Masses 1, 10 and 10 with charges 2, 1 and 3 in a 3D trap, at coupling 0.2

In the 3D continuum (ħ = 1), with no exchange symmetry imposed,
H = p₁²/2 + p₂²/20 + p₃²/20 + r₁² + r₂²/2 + 3r₃²/2 + 0.4/r₁₂ + 1.2/r₁₃ + 0.6/r₂₃.
Bound the lowest energy E.

Final and intermediate bounds are rounded outwards (lower ones down, upper ones up), with their coefficients rounded in the safe direction. Gaps come from the printed bounds.

1. No repulsion. Dropping the positive repulsion leaves independent oscillators, so E ≥ (3/2)(√2 + √10/10 + √30/10) ≥ 3.417.

2. Tangents. By convexity in r², g/r ≥ 3g/(2d) − gr²/(2d³):
d = 1.5: 0.4/r₁₂ ≥ 0.4 − 0.119r₁₂²/2
d = 1.4: 1.2/r₁₃ ≥ 1.2857 − 0.438r₁₃²/2
d = 1.1: 0.6/r₂₃ ≥ 0.8181 − 0.451r₂₃²/2
The potential is then at least 2.5038 + Σ Kᵢⱼrᵢ·rⱼ/2, with K = [1.443, 0.119, 0.438; 0.119, 0.43, 0.451; 0.438, 0.451, 2.111].

3. A sum of squares. For symmetric B and the mass matrix M, Σ ‖(∇ⱼ + (Br)ⱼ)ψ‖²/(2mⱼ) ≥ 0 says that the kinetic energy plus r·BM⁻¹Br/2 is at least (3/2)Σ Bᵢᵢ/mᵢ. B = [1.19, 0.07, 0.26; 0.07, 1.92, 0.68; 0.26, 0.68, 4.45] leaves
K − BM⁻¹B = [0.01965, 0.00458, 0.00814; 0.00458, 0.01022, −0.00036; 0.00814, −0.00036, 0.01691],
which is diagonally dominant, hence nonnegative. Dropping it, E ≥ 2.5038 + (3/2)(1.19 + 1.92/10 + 4.45/10) ≥ 5.244.

4. A Gaussian trial state. In exp(−r·Cr/20), ⟨pᵢ²⟩ = 0.15Cᵢᵢ, and each Cartesian component has the covariance 5C⁻¹. A component of rᵢⱼ has the variance σ² = 5(C⁻¹ᵢᵢ + C⁻¹ⱼⱼ − 2C⁻¹ᵢⱼ), and ⟨1/rᵢⱼ⟩ = √(2/π)/σ. Take C = [11, 1, 4; 1, 19, 7; 4, 7, 42], whose leading minors are 11, 208, 7949, with C⁻¹ = [749, −14, −69; −14, 446, −73; −69, −73, 208]/7949.
Kinetic energy: 0.075(11 + 19/10 + 42/10) = 1.2825
Trap: (15/2)(2·749 + 446 + 3·208)/7949 ≤ 2.4230
Repulsion: √(3179.6/π)·(0.4/√1223 + 1.2/√1095 + 0.6/√800) ≤ 2.1925
So E ≤ 1.2825 + 2.4230 + 2.1925 = 5.898.

Result: 5.244 ≤ E ≤ 5.898. The gap is 26.4% of the trial energy's rise above step 1, 2.481.

Second case. With no exchange symmetry imposed,
H = p₁²/2 + p₂²/20 + p₃²/20 + r₁² + r₂²/2 + 3r₃²/2 + 1/r₁₂ + 3/r₁₃ + 1.5/r₂₃.

1. No repulsion. As in the last case.

2. Tangents. By convexity in r², g/r ≥ 3g/(2d) − gr²/(2d³):
d = 1.7: 1/r₁₂ ≥ 0.8823 − 0.204r₁₂²/2
d = 1.6: 3/r₁₃ ≥ 2.8125 − 0.733r₁₃²/2
d = 1.5: 1.5/r₂₃ ≥ 1.5 − 0.445r₂₃²/2
The potential is then at least 5.1948 + Σ Kᵢⱼrᵢ·rⱼ/2, with K = [1.063, 0.204, 0.733; 0.204, 0.351, 0.445; 0.733, 0.445, 1.822].

3. A sum of squares. B = [1.01, 0.14, 0.52; 0.14, 1.66, 0.67; 0.52, 0.67, 3.87] leaves
K − BM⁻¹B = [0.0139, 0.00452, −0.00282; 0.00452, 0.01095, 0.00169; −0.00282, 0.00169, 0.00902],
which is diagonally dominant, hence nonnegative. Dropping it, E ≥ 5.1948 + (3/2)(1.01 + 1.66/10 + 3.87/10) ≥ 7.539.

4. A Gaussian trial state. Take C = [10, 2, 6; 2, 13, 9; 6, 9, 35], whose leading minors are 10, 126, 3348, with C⁻¹ = [374, −16, −60; −16, 314, −78; −60, −78, 126]/3348.
Kinetic energy: 0.075(10 + 13/10 + 35/10) = 1.11
Trap: (15/2)(2·374 + 314 + 3·126)/3348 ≤ 3.2259
Repulsion: √(1339.2/π)·(1/√720 + 3/√620 + 1.5/√596) ≤ 4.5256
So E ≤ 1.11 + 3.2259 + 4.5256 ≤ 8.862.

Result: 7.539 ≤ E ≤ 8.862. The gap is 24.3% of the trial energy's rise above step 1, 5.445.

Third case. With no exchange symmetry imposed,
H = p₁²/2 + p₂²/20 + p₃²/20 + r₁² + r₂²/2 + 3r₃²/2 + 2/r₁₂ + 6/r₁₃ + 3/r₂₃.

1. No repulsion. Dropping the positive repulsion leaves independent oscillators, so E ≥ (3/2)(√2 + √10/10 + √30/10) ≥ 3.41.

2. Tangents. By convexity in r², g/r ≥ 3g/(2d) − gr²/(2d³):
d = 2: 2/r₁₂ ≥ 1.5 − 0.25r₁₂²/2
d = 1.9: 6/r₁₃ ≥ 4.736 − 0.875r₁₃²/2
d = 1.84: 3/r₂₃ ≥ 2.445 − 0.482r₂₃²/2
The potential is then at least 8.681 + Σ Kᵢⱼrᵢ·rⱼ/2, with K = [0.875, 0.25, 0.875; 0.25, 0.268, 0.482; 0.875, 0.482, 1.643].

3. A sum of squares. B = [0.9, 0.19, 0.7; 0.19, 1.29, 0.76; 0.7, 0.76, 3.3] leaves
K − BM⁻¹B = [0.01239, 0.00129, −0.00044; 0.00129, 0.00773, 0.00016; −0.00044, 0.00016, 0.00624],
which is diagonally dominant, hence nonnegative. Dropping it, E ≥ 8.681 + (3/2)(0.9 + 1.29/10 + 3.3/10) ≥ 10.71.

4. A Gaussian trial state. Take C = [8, 2, 8; 2, 13, 7; 8, 7, 29], whose leading minors are 8, 100, 1900, with C⁻¹ = [328, −2, −90; −2, 168, −40; −90, −40, 100]/1900.
Kinetic energy: 0.075(8 + 13/10 + 29/10) = 0.915
Trap: (15/2)(2·328 + 168 + 3·100)/1900 ≤ 4.437
Repulsion: √(760/π)·(2/√500 + 6/√608 + 3/√348) ≤ 7.678
So E ≤ 0.915 + 4.437 + 7.678 = 13.03.

Result: 10.71 ≤ E ≤ 13.03. The gap is 24.1% of the trial energy's rise above step 1, 9.62.